Two electrons on a 3-sphere, between two solvable couplings

Two electrons on the surface of a 3-sphere in ℝ⁴ have H = −½(∇₁² + ∇₂²) + V, with V = 3/r along the chord r, for unit radius. For a radius of 3 bohr the energy is E/9 hartree. E is the lowest level of symmetry ¹S, whose states are functions of r alone.

Bounds are rounded outwards (lower ones down, upper ones up), and λ's fraction of the way between the solvable couplings is rounded down. Relative errors come from the printed numbers.

Write the state as f(r) times the free state with orbital momenta 0 and 0. On f, H = K + V, and means ⟨…⟩ have the weight r²(4 − r²)^(1/2) on [0, 2]. Here Krᵏ = ¼k(k + 4) rᵏ − k(k + 1) rᵏ⁻². With V = λ/r and ε = E, f = Σcₖrᵏ needs k(k + 1)cₖ = λcₖ₋₁ + [¼(k − 2)(k + 2) − ε]cₖ₋₂, with c₀ = 1.

To end at degree 1 the series needs ε = 5/4, and then c₁ = (1/2)λ and c₂ = −5/24 + (1/12)λ². The largest zero of c₂, λ² = 5/2, λ ≈ 1.58114, gives the nodeless ground state f ≈ 1 + 0.7906r.

To end at degree 2 the series needs ε = 3, and then c₁ = (1/2)λ, c₂ = −1/2 + (1/12)λ² and c₃ = −(11/96)λ + (1/144)λ³. The largest zero of c₃, λ² = 33/2, λ ≈ 4.06202, gives likewise f ≈ 1 + 2.031r + 0.8750r².

ε(λ) is concave, being a minimum of linear functions, and λ = 3 lies at least 0.57191 of the way from 1.58114 to 4.06202, so ε ≥ 5/4 + 0.57191 × 7/4 ≥ 2.250. The two exact states, used as trial states, give the tangents 5/4 + 1.41886 × 0.74562 ≤ 2.308 and 3 − 1.06202 × 0.67541 ≤ 2.283, whose slopes are their means of 1/r.

At λ = 3 itself, take ε = 2.062, the best from a scan, and stop at degree 2, working with exact coefficients and rounding only for display:
f ≈ 1 + 1.5r + 0.40633r²
(K + V − 2.062)f ≈ 0.001000r + 0.3811r².
Both are positive, so Barta gives ε ≥ 2.062.

⟨Krᵏ⟩ = 0 and ⟨r⟩ = μ = (64/15)/π ≈ 1.358122 give ⟨r²⟩ = 2, ⟨r³⟩ = (16/7)μ and ⟨r⁴⟩ = 5. So Barta's unrounded f has ⟨f²⟩ ≈ 15.809, mean 2.062 + 0.209813 and variance 0.00207. The series ends at degree 3 with one change of sign at λ ≈ 2.240, where the second level is therefore at least 21/4, and it rises with λ, so Temple subtracts 0.00207/(21/4 − 2.271813).

Against the estimate ε ≈ 2.27125761 from 14 powers:
method | ε | relative error
chord | ≥ 2.250 | 0.94%
series of degree 2 | ≥ 2.062 | 9.2%
Temple | ≥ 2.27111 | 0.0065%
better tangent | ≤ 2.283 | 0.52%
mean of Barta's f | ≤ 2.27182 | 0.025%
Hence 2.27111 ≤ E ≤ 2.27182.